Is there a gap in a qubit chain with the move 001 ↔ 010?

Each site of an infinite chain has the states |0⟩, |1⟩, and H = Σhᵢ, where hᵢ acts on 3 consecutive sites as P₁ + 2P₂, with orthogonal projectors on
P₁: 2|001⟩ + |010⟩
P₂: |100⟩
Bound Δ, the infimum of the positive spectrum over all finite defects and domain walls between zero-energy states.

All bounds are rounded outwards (lower ones down, upper ones up). The percentage width comes from the printed bounds, as does the percentage after “at least”, which is rounded down.

The moves conserve the count N(1). Up to period 3, the repeating patterns on which no term acts are 0, 1 and 011.

Upper bounds. H maps a finite defect in such patterns only to other shapes and positions of it, and any positive level among these is at least Δ (z is the Bloch phase per step, tried at ±1). A search of hundreds of defects for low levels gave these examples:
- …000 1 000… only hops, in steps of 1. On it 5H = 15 + 2z + 2z⁻¹. At z = −1 this is 11/5.
- …111 000… cannot move. On it H = 2.
- …111 00 111… and …111 010 111… form a closed class, which stays in place. On it 5H = [[14,2], [2,1]]. Here the lowest level is (15 − √185)/10 ≤ 0.139853.

On 4 sites, h₁+h₂ splits the strings on which it acts into connected classes:
0001 0010 0100: [[4,2,0], [2,5,2], [0,2,11]]/5, characteristic polynomial 25x³ − 100x² + 111x − 32, eigenvalues 0.451, 1.22, 2.33
0011 0101: [[4,2], [2,1]]/5, eigenvalues 0, 1
1000 (and 1 more with this spectrum): 2
1001 1010: [[14,2], [2,1]]/5, characteristic polynomial 5x² − 15x + 2, eigenvalues (15 − √185)/10, (15 + √185)/10

On 5 sites, h₁+h₂+h₃ has these classes:
00001 00010 00100 01000: [[4,2,0,0], [2,5,2,0], [0,2,15,2], [0,0,2,11]]/5, characteristic polynomial 25x⁴ − 175x³ + 407x² − 361x + 96, eigenvalues 0.462, 1.25, 2.06, 3.23
00011 00101 00110 01001 01010: [[4,2,0,0,0], [2,5,0,2,0], [0,0,4,0,2], [0,2,0,15,2], [0,0,2,2,2]]/5, characteristic polynomial 625x⁵ − 3750x⁴ + 7275x³ − 5750x² + 1724x − 128, eigenvalues 0.108, 0.465, 1.02, 1.27, …
00111 01011: [[4,2], [2,1]]/5, eigenvalues 0, 1
01100 (and 3 more with this spectrum): 2
10001 10010 10100: [[14,2,0], [2,15,2], [0,2,11]]/5, eigenvalues 2, 13/5, 17/5
10011 10101 (and 1 more with this spectrum): [[14,2], [2,1]]/5, characteristic polynomial 5x² − 15x + 2, eigenvalues (15 − √185)/10, (15 + √185)/10

A short certificate, checked exactly, is M = 0.126{h₁,h₂} + 0.294{h₂,h₃} + 0.58{h₃,h₄} + 0.126{h₁,h₃} + 0.874{h₂,h₄} + {h₁,h₄} + ΣᵢΣ_P aᵢ(P) g(P) Pᵢ ≥ 0, where h = Σg(P) P:
projector | g | a₁, a₂, a₃, a₄ | g − Σa
P₁ | 1 | 0.03, 0.138, 0.26, 0.476 | 0.096
P₂ | 2 | 0.185, 0.585, 1.133, 0.001 | 0.096
The anticommutators have total weight 1 at each distance up to 3, as in H², and farther terms commute and have products ≥ 0. So the translates of M add up to at most H² − 0.096H, and Δ ≥ 0.096.

Lower bounds. Let εₘ be the least nonzero level of m consecutive terms with open ends. Terms more than 2 apart commute, so their products are ≥ 0, and ‖h‖ ≤ 2. Squaring the block and adding its translates, as Knabe did, then gives Δ ≥ (mεₘ − 2² × 2)/(m − 2), which no length below makes positive. More flexibly, a semidefinite program makes Σᵢⱼhᵢhⱼ/(m − |i − j|) − γΣhᵢ/m + Y⊗1 − 1⊗Y ≥ 0 on the block, where Y acts on the excited states of m − 1 terms, within each class of strings that they connect. Over all translates Y cancels and only distant products are missing, so H² ≥ γH and Δ ≥ γ.
m | largest matrix | εₘ ≥ | in the class of | unknowns in Y | γ | seconds
3 | 5 | 0.1082 | 00011 | 12 | fails (≈ −0.15) | 0.04
4 | 9 | 0.1082 | 000111 | 42 | 0.139852 | 0.1
5 | 14 | 0.1082 | 0001111 | – | not run | 0.03
6 | 28 | 0.1082 | 00011110 | – | not run | 0.04
7 | 48 | 0.1082 | 000111101 | – | not run | 0.07
8 | 90 | 0.1082 | 0001111011 | – | not run | 0.1
9 | 165 | 0.1082 | 00011110110 | – | not run | 0.2

What mattered at m = 4. Each version of that inequality is limited by a worst block state (uncertified), whose products at distance 0, 1, … add up to about the best γ, in units of its energy. With Y = 0 it has 9, 26, 65, ≈0% of its energy on successive terms, whereas Y forces equal shares.
version | % of its energy in the leading parts of h | products by distance | γ
Y = 0 | P₁: 74, P₂: 26 | 1.257, −1.231, −0.392, ≈0 | none
no products beyond distance 2 | P₁: 68, P₂: 32 | 1.316, −1.176, ≈0 | 0.139852
full | P₁: 68, P₂: 32 | 1.316, −1.176, ≈0, ≈0 | 0.139852

So 0.139852 ≤ Δ ≤ 0.139853, a width of under 0.001% of the upper bound. The level ε₉ ≤ 0.1083, with 3, 31, 66, ≈0, ≈0, ≈0, ≈0, ≈0, ≈0% of its energy on successive terms (averaged over its degenerate states), lies at least 22% below Δ: the ends put it inside the bulk gap.